A lower bound on the ²D° energy of Mo³⁷⁺, starting from three moments of the distance between electrons

In Mo³⁷⁺, N = 5 electrons move around a fixed nucleus of charge Z = 42. In atomic units their nonrelativistic Hamiltonian is H = Σ h_i + Σ 1/r_ij, with h = −½∇² − Z/r and the second sum over the 10 pairs. We bound E, the lowest energy with total spin S = 1/2, orbital angular momentum L = 2 and odd parity, in the continuum and not just in a basis set. H conserves those and the z components of S and L, so we fix them all. States and levels of H always mean those of this sector. Working is shown rounded, but the final bounds have been verified in interval arithmetic from the exact integrals. Bounds on E are rounded outwards, and the windows between them come from the printed numbers. Some other working uses unrounded values, so its last digits may not match, and a number printed as zero may only be small.

Shells and pairs
The levels of h are −Z²/2n², which is −882 for the K shell (1s) and −220.5 for the L shell (2s and 2p). Call everything orthogonal to them external, or X. There h ≥ −Z²/18 = −98.0. The lowest occupation of the shells is K²L³, with a one-electron energy of −(11/8)Z² = −2425.5. Its only ²D° term comes from the configuration 1s² 2p³.

The mean of any function of r₁₂ in a pair state is a combination of the direct and exchange radial integrals F^k and G^k of its k-th Legendre component. For Z = 1 these are:
integral | r₁₂ | 1/r₁₂ | 1/r₁₂²
F⁰(1s,1s) | 35/16 | 5/8 | 2/3
F⁰(1s,2s) | 1007/162 | 17/81 | 0.09007
G⁰(1s,2s) | −896/19683 | 16/729 | 512/10935
F⁰(1s,2p) | 2549/486 | 59/243 | 0.08833
G¹(1s,2p) | −896/2187 | 112/2187 | 256/3645
F⁰(2s,2s) | 2167/256 | 77/512 | 4/105
F⁰(2s,2p) | 2001/256 | 83/512 | 17/420
G¹(2s,2p) | −837/256 | 45/512 | 3/56
F⁰(2p,2p) | 1815/256 | 93/512 | 11/210
F²(2p,2p) | −165/256 | 45/512 | 2/21

They scale as 1/Z, Z and Z². Here are the pair states at Z = 42, with the mean number of pairs that the ²D° term has in each.
pair | number | integrals | ⟨r₁₂⟩ | ⟨1/r₁₂⟩ | ⟨1/r₁₂²⟩
1s² ¹S | 1 | F⁰ | 0.05208 | 26.25 | 1176
1s2s ¹S | 0 | F⁰ + G⁰ | 0.1469 | 9.737 | 241.5
1s2s ³S | 0 | F⁰ − G⁰ | 0.1491 | 7.893 | 76.28
1s2p ¹P° | 3/2 | F⁰ + (1/3)G¹ | 0.1216 | 10.91 | 197.1
1s2p ³P° | 9/2 | F⁰ − (1/3)G¹ | 0.1281 | 9.481 | 114.5
2s² ¹S | 0 | F⁰ | 0.2015 | 6.316 | 67.20
2s2p ¹P° | 0 | F⁰ + (1/3)G¹ | 0.1602 | 8.039 | 102.9
2s2p ³P° | 0 | F⁰ − (1/3)G¹ | 0.2121 | 5.578 | 39.90
2p² ¹S | 0 | F⁰ + (2/5)F² | 0.1627 | 9.105 | 159.6
2p² ³P | 3/2 | F⁰ − (1/5)F² | 0.1719 | 6.891 | 58.80
2p² ¹D | 3/2 | F⁰ + (1/25)F² | 0.1682 | 7.777 | 99.12
The pairs 2s² ¹S and 2p² ¹S have the same symmetry. The element between them, −G¹(2s,2p)/√3, is 0.04494 for r₁₂ and −2.131 for 1/r₁₂.

The upper bound
Summed over the pairs, the repulsion is 26.25 + (3/2)·10.91 + (9/2)·9.481 + (3/2)·6.891 + (3/2)·7.777 = 107.3, so the hydrogenic state has the energy −2318.2. With Z − q in place of Z in its orbitals, it has −(11/8)(Z² − q²) + 2.554(Z − q). That is least at q = 0.929, and gives E ≤ −2319.4. Hydrogenic orbitals with the separate charges 41.6 for 1s and 39.7 for 2p give E ≤ −2320.4.

A first lower bound
Bazley's inequality says that 1/r₁₂ ≥ Π(Π r₁₂ Π)⁻¹Π for any projector Π on pair states. For each pair we may choose Π according to where the other electrons are, since that commutes with everything that acts on the pair. Take Π to project on the KK, KL or LL pair states, whichever makes the number of K electrons 2. The resulting Hamiltonian conserves the occupation of the shells. With two K electrons, each pair within the K and L shells keeps a repulsion of 1/⟨r₁₂⟩. The exception is 2s² ¹S with 2p² ¹S, whose 2 × 2 matrix has to be inverted. That gives them 5.287 and 6.551, with −1.461 between them. All other pairs keep nothing.

In K²L³ the repulsion kept is 19.20 + (3/2)·8.222 + (9/2)·7.805 + (3/2)·5.818 + (3/2)·5.946 = 84.3, which gives an energy of −2341.2. In K²L²X, the K and L electrons must have spin 0 or 1. Of such terms, 1s² 2s² with 1s² 2p² ¹S keeps the least repulsion, 19.20 + 6.807 + 3·6.708 + 5.287 = 51.4 in 1s² 2s², likewise 57.4 in 1s² 2p², and −1.5 between them. The lower eigenvalue of that matrix is 51.1. In the same way, each other occupation that occurs in the sector has a floor under its energy.
occupation | one-electron energy ≥ | lowest term | repulsion kept | floor
K²L²X | −2303.0 | 1s² 2s² with 1s² 2p² ¹S | 51.1 | −2251.9
K²LX² | −2180.5 | 1s² 2s ²S | 32.7 | −2147.8
KL⁴ | −1764.0 | – | 0 | −1764.0
KL³X | −1641.5 | – | 0 | −1641.5
KL²X² | −1519.0 | – | 0 | −1519.0
L⁵ | −1102.5 | – | 0 | −1102.5
L⁴X | −980.0 | – | 0 | −980.0
L³X² | −857.5 | – | 0 | −857.5
Of the remaining occupations that symmetry doesn't rule out, K²X³ has the lowest floor, −2038.8.
Every floor is higher, so E ≥ −2341.3.

Spending the spare energy
The other occupations have energy to spare, and we can trade it for more repulsion in the lowest one. Write V = 1/r₁₂, W = Π(Π r₁₂ Π)⁻¹Π and Q = 1 − Π. Bazley's inequality loses Δ = ΠVΠ − W. For any operator Y, expanding (1 − r₁₂Y)†V(1 − r₁₂Y) ≥ 0 gives V ≥ Y + Y† − Y†r₁₂Y. With Y = (1 − τ)W + τVΠ, that is V ≥ ΠVΠ − (1 − τ)²Δ + τ(QVΠ + ΠVQ). The last term takes the pair out of Π, and we remove it by completing a square with any κ > 0:
V ≥ ΠVΠ − (1 − τ)²Δ − τ²σ²/κ − κQ, where σ² = ΠV²Π − (ΠVΠ)².
The best τ is Δκ/(Δκ + σ²), which recovers τΔ. In return, a pair that is outside Π now attracts with strength κ. We use this only where the other electrons' shells are those of K²L³ less a pair in Π, with its own κ and τ for KK, KL and LL pairs, and keep Bazley's inequality elsewhere.

For example, 1s2p ³P° has Δ = 9.481 − 1/0.1281 = 1.68 and σ² = 114.5 − 9.481² = 24.6. For small κ a class of pairs recovers about κΔ²/σ². Q can be divided as well. Let a pair with both electrons external pay κ′ in place of κ. If σ′² is the share of σ² that comes from such states, then σ²/κ becomes (σ² − σ′²)/κ + σ′²/κ′. Finding σ′² takes further exact integrals, beyond the three moments. Summed over the pairs:
pairs | Δ | σ² | σ′² | Δ²/σ²
KK | 7.05 | 487 | 338 | 0.10
KL | 11.6 | 228 | 84.8 | 0.59
LL | 4.36 | 74.9 | 43.5 | 0.25

Each other occupation pays for every pair whose removal leaves the same shells as removing a pair from K²L³. Its spare energy, the height of its floor above −2341.2, has to cover both that payment and the gain in the bound.
occupation | spare energy | payment
K²L²X | 89.3 | 2κ_KL + 2κ_LL
K²LX² | 193.4 | κ′_LL
KL⁴ | 577.2 | 4κ_KK + 6κ_KL
KL³X | 699.7 | κ_KK + 3κ_KL
KL²X² | 822.2 | κ′_KL
L⁵ | 1239 | 10κ_KK
L⁴X | 1361 | 4κ_KK
L³X² | 1484 | κ′_KK

The occupation with the least to spare for each payment is K²L²X. A unit of its spare energy buys at first 0.59/2 = 0.29 from KL pairs or 0.25/2 = 0.13 from LL pairs, if κ′ = κ. It pays nothing for KK pairs, so only the other occupations limit κ_KK. We optimize the prices in several forms, to two digits, and note which occupation has the least left over.
form | κ_KK | κ_KL | κ_LL | κ′_KK | κ′_KL | κ′_LL | least left over | gain
all equal | 19 | 19 | 19 | 19 | 19 | 19 | K²L²X | 9.5
only KK pairs | 120 | 0 | 0 | 120 | 0 | 0 | L⁵ | 4.5
only KK and KL pairs | 84 | 38 | 0 | 84 | 38 | 0 | KL⁴ | 11.5
only KK and LL pairs | 120 | 0 | 40 | 120 | 0 | 40 | K²L²X | 7.5
κ′ = κ in each class | 100 | 26 | 12 | 100 | 26 | 12 | K²L²X | 12.6
all free | 100 | 25 | 11 | 1400 | 800 | 170 | K²L²X | 15.9

The proof
KK pairs: σ²/κ is 149/100 + 338/1400 = 1.73, so take τ = 0.80 ≈ 7.05/(7.05 + 1.73). The loss is 0.20²·7.05 + 0.80²·1.73 = 1.39.
KL pairs: σ²/κ is 143/25 + 84.8/800 = 5.83, so take τ = 0.67 ≈ 11.6/(11.6 + 5.83). The loss is 0.33²·11.6 + 0.67²·5.83 = 3.88.
LL pairs: σ²/κ is 31.4/11 + 43.5/170 = 3.11, so take τ = 0.58 ≈ 4.36/(4.36 + 3.11). The loss is 0.42²·4.36 + 0.58²·3.11 = 1.82.
So K²L³ keeps a repulsion of 107.3 − 7.1 = 100.2, for an energy of −2325.3. After paying, the lowest other floors are −2251.9 − 2·25 − 2·11 = −2323.9 for K²L²X, −1519.0 − 800 = −2319.0 for KL²X² and −2147.8 − 170 = −2317.8 for K²LX².

Result
−2325.3 ≤ E ≤ −2320.4. The window of 4.9 is 4.6% of the hydrogenic state's repulsion, where Bazley's inequality alone left 20.9. For comparison, we try the hydrogenic states of six other terms, each at its best q. Two come out below our window, and the higher of those is 1s² 2s 2p² ⁴P. It has a repulsion of 2.390Z, so with q = 0.869 its energy is at most −2326.1. That proves that the lowest ²D° state lies at least 0.8 above the lowest ⁴P state.